Which of P, Q, G, T1 and T2 are needed: 9 electrons in 8 orbitals of the radical [CH2]N=C

The radical C₂H₄N (SMILES [CH2]N=C, with its heavy atoms numbered from the left). Bond lengths in Å: C1–N, N–C3 1.29; C1–H4, C3–H7 1.08. We keep 9 electrons in 8 delocalized ROHF/cc-pVDZ orbitals of the doublet, named by their main parts, and freeze the other 14. Filled in the mean field: 1 = σ(C1–H4) + σ(C3–H7) + sp(N), 2 = σ(C1–H4) − σ(C3–H7), 3 = π(C1–N–C3), 4 = sp(N). Half filled: 5 = p(C1) − p(C3). Empty: 6 = π*(C1–N–C3), 7 = σ*(C1–H4) + σ*(C3–H7), 8 = σ*(C1–H4) − σ*(C3–H7).

H = Σ h_pq E_pq + ½ Σ (pq|rs)(E_pq E_rs − δ_qr E_ps), where E_pq = a_p†a_q + b_p†b_q, and a and b annihilate up and down electrons. Our bounds are for this finite model, defined by these rounded integrals, with h_pq = h_qp, (pq|rs) = (qp|rs) = (rs|pq) and all others zero. Repulsion integrals under 15 were replaced by their mean field. All energies are in millihartree.
h11 = −3320, h22 = −3185, h33 = −3415, h44 = −3494, h55 = −2840, h66 = −3041, h77 = −2304, h88 = −2310, h14 = −195, h15 = 27, h17 = −218, h23 = 16, h28 = −275, h36 = 316, h38 = −35, h45 = 133, h47 = 141, h57 = 2, h68 = 78
(11|11) = 404, (11|22) = 412, (11|33) = 327, (11|44) = 346, (11|55) = 329, (11|66) = 347, (11|77) = 383, (11|88) = 387, (22|22) = 432, (22|33) = 299, (22|44) = 304, (22|55) = 322, (22|66) = 323, (22|77) = 397, (22|88) = 402, (33|33) = 468, (33|44) = 452, (33|55) = 365, (33|66) = 459, (33|77) = 303, (33|88) = 306, (44|44) = 599, (44|55) = 338, (44|66) = 456, (44|77) = 306, (44|88) = 304, (55|55) = 367, (55|66) = 380, (55|77) = 318, (55|88) = 322, (66|66) = 478, (66|77) = 325, (66|88) = 329, (77|77) = 392, (77|88) = 397, (88|88) = 403
(12|12) = 245, (14|14) = 60, (15|15) = 21, (16|16) = 15, (17|17) = 67, (18|18) = 66, (24|24) = 37, (25|25) = 20, (27|27) = 74, (28|28) = 79, (34|34) = 33, (35|35) = 80, (36|36) = 110, (45|45) = 28, (46|46) = 39, (47|47) = 20, (56|56) = 97, (78|78) = 239
(11|14) = −25, (11|17) = 20, (11|28) = 22, (22|14) = −49, (22|36) = 23, (33|14) = 61, (33|17) = 44, (33|28) = 53, (33|36) = −90, (33|45) = −23, (33|47) = −34, (33|68) = −17, (44|14) = 106, (44|15) = −29, (44|17) = 17, (44|28) = 32, (44|36) = −126, (44|38) = 18, (44|45) = −73, (44|47) = −53, (44|68) = −22, (55|17) = 55, (55|28) = 60, (55|47) = −20, (66|14) = 52, (66|17) = 53, (66|28) = 63, (66|36) = −77, (66|45) = −21, (66|47) = −37, (66|68) = −17, (77|14) = −35, (77|36) = 17, (88|14) = −38, (88|36) = 20
(12|13) = 16, (12|24) = −92, (12|34) = 20, (12|35) = 94, (12|46) = 33, (12|48) = 17, (12|56) = 106, (12|67) = 17, (12|78) = 229, (14|36) = −54, (14|45) = −31, (14|47) = −21, (15|36) = 16, (17|28) = 73, (17|36) = 17, (17|47) = −24, (18|27) = 69, (18|35) = 30, (18|48) = −23, (18|56) = 37, (24|35) = −30, (24|56) = −36, (24|78) = −86, (27|35) = 25, (27|48) = −26, (27|56) = 31, (28|47) = −29, (34|35) = 17, (34|46) = −20, (34|56) = 27, (34|78) = 21, (35|46) = 25, (35|56) = 80, (35|78) = 94, (36|45) = 40, (36|47) = 16, (46|56) = 17, (46|78) = 34, (48|78) = 21, (56|78) = 107, (67|78) = 17

We want the energy E of the lowest doublet to within 3. In which order should the standard conditions be added, and which make others redundant? The variational 2-RDM (two-electron reduced density matrix) lower bound, or bootstrap, is a semidefinite program. Its unknowns are the one- and two-body moments (expectation values), and it minimizes ⟨H⟩ under conditions that the true state meets. The moments that it finds, the minimizer, need not be those of any state. They can be taken real, and averaged over spin rotations and the changes of orbitals' signs that leave H unchanged. For an open shell, averaging over rotations makes the program smaller but the bound weaker. They obey the sum rules ⟨N⟩ = 9, ⟨E_pq N⟩ = 9⟨E_pq⟩ and ⟨S²⟩ = ¾. The usual conditions are ⟨O†O⟩ ≥ 0 for every O that removes two electrons (the P condition), adds two (Q) or moves one (G), and each splits into a singlet and a triplet block by the spin of O. We start with P alone. We leave aside doublet T2, which is by far the largest block. At each step we try several further conditions, and keep the cheapest that meets the target, or else the cheapest that gains at least nine tenths as much as the best.

For orbital 1, say, α1 = a1†a1, β1 = b1†b1, α1′ = 1 − α1, n1 = E11, m1 = 2 − n1, q1 = n1 − 1, S1 is its spin, and z1, s1 and d1 project on zero, single and double occupation. A configuration lists the number of electrons in each orbital. The upper bound comes from a truncated configuration-interaction (CI) trial state, here multireference CISD (up to two electrons moved from 22221000 or 22121100), at −17464.723. Its main configurations, with their weights rounded down, are 22221000 92.8%, 22121100 3.2%, 22021200 1.4%, 11221011 0.53%, 22112100 0.37%, 20221002 0.16%. We build several such states with the help of full CI, which is affordable here, and pick one with a small error. Full CI also guides the search, by showing how much is left to gain. Numbers are computed in floating point unless they are called proved. Proved bounds are rounded outwards. Unproved energies and gains can be off by 1 in their last digit, as we round them so that they add up. Working uses the printed numbers, an expectation value given without working uses the unrounded moments, and a 0 may be a small number rounded.

Step 1. P alone gives −23708.324, which leaves a gap of 6243.601. We show a few of the moments, rounded, in units of 10⁻³. We mostly pick ones that differ a lot from the trial state's, or that a test below depends on.
moment | meaning | trial state | minimizer
m2 | holes in orbital 2 | 14 | −2320
z1 | orbital 1 empty | 2 | 1853
z2 | orbital 2 empty | 3 | 2074
m1m2 | holes in orbital 1 times holes in orbital 2 | 6 | 8565
S1·S2 | spin correlation of orbital 1 and orbital 2 | −4 | 5376
E21² | a pair from orbital 1 to orbital 2 | 6 | −10388
E12E42 | electrons from orbital 2 to orbital 1 and from orbital 2 to sp(N) | −2 | 2632
Against the trial state, the minimizer changes the terms of H that move no electrons by −2410.48. Among the others, it saves most on moving a pair from orbital 1 to orbital 2 (−2546.39).

To find the numbered tests, we scan thousands of simple inequalities at the minimizer, and pick a few that it breaks, favouring short ones with a large estimated gain.

(1) This tests the amplitude for moving a pair from orbital 1 to orbital 2 with the Q operators u = a1†b1† and v = a2†b2†.
⟨u†u⟩ = ⟨α1′β1′⟩ = ⟨z1⟩ = 1853
⟨v†v⟩ = ⟨α2′β2′⟩ = ⟨z2⟩ = 2074
⟨u†v⟩ = ⟨a2†b2†b1a1⟩ = ⟨½ E21²⟩ = ½(−10388) = −5194
For O = u + v, ⟨O†O⟩ = 1853 + 2074 + 2(−5194) = −6461, which is impossible. The trial state gives 11.3.

(2) W = S2·S3 − 3 S1·S2 vanishes unless orbital 2 has an unpaired electron. If only orbital 3 has one too, W ≥ −¾, and if only 1 has, W ≥ −¾. If both have, W is −½ in the quartet and ½ ± ½√13 in the doublets. So, rounding down, W ≥ −(11/8) s2.
⟨(11/8) s2 + S2·S3 − 3 S1·S2⟩ = (11/8)(−6467) + (−139) − 3(5376) ≈ −25159, which is impossible. The trial state gives 22.9.

Erdahl's T1 condition is ⟨O†O + OO†⟩ ≥ 0 for any sum O of products of three annihilators. The three-body terms cancel. T2 is like T1, but for products of a creator followed by two annihilators. Doublet or quartet limits O to that spin.
A condition's cost is its number of Lagrange multipliers: one for an equation or inequality, and r(r + 1)/2 for each spin block with r rows, which makes 6304 for P, Q and G. Its least eigenvalue is that of its matrix at the current minimizer, in the moments' units, with a row for each distinct product of operators. Its gain is the rise in the bound when we add it and solve again.
condition | cost | least eigenvalue | gain
singlet Q | 666 | −3487 | 4429.003
triplet Q | 406 | −1248 | 4040.286
singlet G | 2080 | −15697 | 6186.517
triplet G | 2080 | −7713 | 4346.792
doublet T1 | 14196 | −3491 | 6043.361
quartet T1 | 1596 | −1251 | 3653.822
quartet T2 | 25200 | −7718 | 5928.217
We keep singlet G, and the gap falls to 57.084.

Step 2.
moment | meaning | trial state | minimizer
d6 | π*(C1–N–C3) doubly occupied | 17 | 72
m4 | holes in sp(N) | 11 | 165
q5 | excess electrons in orbital 5 | 3 | 89
z4 | sp(N) empty | 2 | −56
E63² | a pair from π(C1–N–C3) to π*(C1–N–C3) | −232 | −425

(3) This tests a diagonal element of T1 on sp(N) and orbital 8, with u = a4b4a8, writing (u,v) for ⟨u†v + vu†⟩.
(u,u) = ⟨α4β4α8 + α4′β4′α8′⟩ = ⟨½ n8 + z4 − ½ m4n8⟩ = ½(29) + (−56) − ½(28) = −55.5, which is impossible. The trial state gives 7.8.

(4) Let T = S2 + S3 + S6, the spin of orbital 2, π(C1–N–C3) and π*(C1–N–C3), and X = s3 − s2 − s6. If just 3 is singly occupied, X = 1 and a spin is left over, so T² ≥ ¾. Otherwise X ≤ 0. So T² ≥ ¾X.
⟨T² − ¾X⟩ = ⟨(3/2) s2 + (3/2) s6 + 2 S2·S3 + 2 S2·S6 + 2 S3·S6⟩ = (3/2)(−39) + (3/2)(−63) + 2(−11) + 2(11) + 2(−36) = −225, which is impossible. The trial state gives 83.

condition | cost | least eigenvalue | gain
singlet Q | 666 | −135 | 28.103
triplet Q | 406 | −17 | 3.883
triplet G | 2080 | −48 | 28.495
doublet T1 | 14196 | −137 | 40.776
quartet T1 | 1596 | −21 | 13.694
quartet T2 | 25200 | −76 | 39.948
The last addition has cut the gain of triplet Q from 4040.286 to 3.883. We keep doublet T1, and the gap falls to 16.308.

Step 3. The unit is now 10⁻⁴.
moment | meaning | trial state | minimizer
d7 | orbital 7 doubly occupied | 34 | 81
m4 | holes in sp(N) | 111 | 415
z4 | sp(N) empty | 15 | −69
S3·S6 | spin correlation of π(C1–N–C3) and π*(C1–N–C3) | 61 | −17
E71E82 | electrons from orbital 1 to orbital 7 and from orbital 2 to orbital 8 | −802 | −1171

(5) This tests the spins and occupations of orbital 1 and sp(N) with the Q operators u = a4†b4†, v = a1†b4† and w = b1†a4†.
⟨u†u⟩ = ⟨α4′β4′⟩ = ⟨z4⟩ = −69, which is already impossible
⟨v†v⟩ = ⟨α1′β4′⟩ = ⟨¼ m1m4 − ⅓ S1·S4⟩ = ¼(−36) − ⅓(28) ≈ −18.3, which is already impossible
⟨w†w⟩ = ⟨β1′α4′⟩ = ⟨¼ m1m4 − ⅓ S1·S4⟩ = ¼(−36) − ⅓(28) ≈ −18.3, which is already impossible
⟨u†v⟩ = ⟨−a4†a1β4′⟩ = ⟨−½ m4E41⟩ = −½(39) = −19.5
⟨u†w⟩ = ⟨b4†b1α4′⟩ = ⟨½ m4E41⟩ = ½(39) = 19.5
⟨v†w⟩ = ⟨−a1†b4†b1a4⟩ = ⟨⅔ S1·S4⟩ = ⅔(28) ≈ 18.7
For O = 2u + v − w, ⟨O†O⟩ = 4(−69) + (−18.3) + (−18.3) + 4(−19.5) − 4(19.5) − 2(18.7) = −506, which is impossible. The trial state gives 66.

(6) The spin of orbital 8 can couple to orbital 7 only while that holds one electron, and S7·S8 is −¾ in a singlet and ¼ in a triplet. So S7·S8 ≥ −¾ s7.
⟨¾ s7 + S7·S8⟩ = ¾(83) + (−95) ≈ −33, which is impossible. The trial state gives 12.7.

condition | cost | least eigenvalue | gain
singlet Q | 666 | −108 | 9.126
triplet Q | 406 | −32 | 1.139
triplet G | 2080 | −84 | 7.473
quartet T1 | 1596 | −51 | 4.679
quartet T2 | 25200 | −82 | 6.855
We keep singlet Q, and the gap falls to 7.182.

Step 4.
moment | meaning | trial state | minimizer
d7 | orbital 7 doubly occupied | 34 | 60
m1 | holes in orbital 1 | 131 | 89
m4 | holes in sp(N) | 111 | 492
S4·S5 | spin correlation of sp(N) and orbital 5 | 0 | 88
E63² | a pair from π(C1–N–C3) to π*(C1–N–C3) | −2324 | −2720
Against the trial state, the minimizer changes the terms of H that move no electrons by +8.86. Among the others, it saves most on moving a pair from π(C1–N–C3) to π*(C1–N–C3) (−4.36), then two electrons from orbitals 1 and 2 to orbitals 7 and 8 (−2.37), then two electrons from orbitals 1 and 5 to π*(C1–N–C3) and orbital 8 (−1.35).

(7) This tests the amplitude for moving two electrons from orbitals 1 and 7 to orbitals 2 and 8 with the Q operators u = b1†b7† and v = b2†b8†.
⟨u†u⟩ = ⟨β1′β7′⟩ = ⟨½ m1 − ¼ m1n7 + ⅓ S1·S7⟩ = ½(89) − ¼(122) + ⅓(−27) = 5
⟨v†v⟩ = ⟨β2′β8′⟩ = ⟨½ m2 − ¼ m2n8 + ⅓ S2·S8⟩ = ½(103) − ¼(150) + ⅓(−23) ≈ 6.3
⟨u†v⟩ = ⟨b2†b8†b7b1⟩ = ⟨⅙ E21E87 − ⅙ E81E27⟩ = ⅙(−99) − ⅙(70) ≈ −28.2
For O = u + v, ⟨O†O⟩ = 5 + 6.3 + 2(−28.2) ≈ −45, which is impossible. The trial state gives 3.6.

(8) X = α1′ + β7 + β8 − α7 − α8 takes integer values, so X(X − 1) ≥ 0.
⟨½X(X − 1)⟩ = ⟨α7 + α8 − α1′α7 + α1′β7 − α1′α8 + α1′β8 − α7β7 + α7α8 − β7α8 − α7β8 + β7β8 − α8β8⟩ = 76 + 72 − 40 + 21 − 44 + 25 − 60 + 11 − 46 − 46 + 11 − 54 = −74, which is impossible. The trial state gives 7.4.

condition | cost | least eigenvalue | gain
triplet Q | 406 | −24 | 0.531
triplet G | 2080 | −62 | 1.312
quartet T1 | 1596 | −48 | 1.465
quartet T2 | 25200 | −75 | 2.493
We keep quartet T2, and the gap falls to 4.689.

Step 5.
moment | meaning | trial state | minimizer
m4 | holes in sp(N) | 111 | 179
m2n6 | holes in orbital 2 times electrons in π*(C1–N–C3) | 11 | 98
E63² | a pair from π(C1–N–C3) to π*(C1–N–C3) | −2324 | −2501
E41m3 | an electron from orbital 1 to sp(N), times holes in π(C1–N–C3) | −11 | 24
E43E31 | electrons from π(C1–N–C3) to sp(N) and from orbital 1 to π(C1–N–C3) | 0 | 25

(9) This tests the amplitude for moving two electrons from π(C1–N–C3) and sp(N) to orbital 5 and π*(C1–N–C3) with the Q operators u = b3†b4†, v = b1†b3† and w = b5†b6†.
⟨u†u⟩ = ⟨β3′β4′⟩ = ⟨¼ m3m4 + ⅓ S3·S4⟩ = ¼(64) + ⅓(−36) = 4
⟨v†v⟩ = ⟨β1′β3′⟩ = ⟨¼ m1m3 + ⅓ S1·S3⟩ = ¼(65) + ⅓(0) = 16.25
⟨w†w⟩ = ⟨β5′β6′⟩ = ⟨½ − ½ q5 − ¼ n6 + ¼ q5n6 + ⅓ S5·S6⟩ = 5000 − ½(69) − ¼(791) + ¼(37) + ⅓(−146) ≈ 4728
⟨u†v⟩ = ⟨b4†b1β3′⟩ = ⟨⅙ E41m3 + ⅙ E43E31⟩ = ⅙(24) + ⅙(25) ≈ 8.2
⟨u†w⟩ = ⟨b5†b6†b4b3⟩ = ⟨⅙ E53E64 − ⅙ E63E54⟩ = ⅙(−168) − ⅙(−768) = 100
⟨v†w⟩ = ⟨b5†b6†b3b1⟩ = ⟨⅙ E51E63 − ⅙ E61E53⟩ = ⅙(−387) − ⅙(269) ≈ −109
For O = 20u − 12v − w, ⟨O†O⟩ = 400(4) + 144(16.25) + 4728 − 480(8.2) − 40(100) + 24(−109) = −1884, which is impossible. The trial state gives 2580.

condition | cost | least eigenvalue | gain
triplet Q | 406 | −13 | 0.180
triplet G | 2080 | −1.4 | 0.001
quartet T1 | 1596 | −4.0 | 0.241
We keep quartet T1, and the gap falls to 4.448.

We stop here, at our limit of five steps.

The bound falls short of the target.

T2′ extends T2 by letting each of its two squares add its own single annihilators, on any of the same orbitals, to O.
We are left with singlet P, triplet P, singlet G, doublet T1, singlet Q, quartet T2 and quartet T1, which cost 44810 and leave 4.448. For comparison, P, Q and G leave 13.941, and all nine blocks leave 4.325. Adding all of T2′ to those, at a cost of 164856, would leave 1.445.

For the member of the multiplet with Sz = S, which S₊ annihilates, instead of the average over rotations, P, Q and G alone would cost 18200 and leave an energy gap of 6.434.

For the conditions that we kept, the Lagrange multipliers write H as a constant plus terms with nonnegative expectation values (a sum-of-squares certificate, too long to print). Rounding them and the trial state, checking in exact arithmetic and rounding the result outwards proves −17469.171 ≤ E ≤ −17464.723.
Evaluating the certificate in the trial state shows where the remaining gap is, rounded so as to add up: 0.261 in singlet P, 1.700 in singlet G, 1.122 in doublet T1, 0.436 in singlet Q, 0.781 in quartet T2 and 0.148 in quartet T1. The other condition has under 0.001. Full CI gives −17465.880, so 1.157 of the gap is the trial state's own error.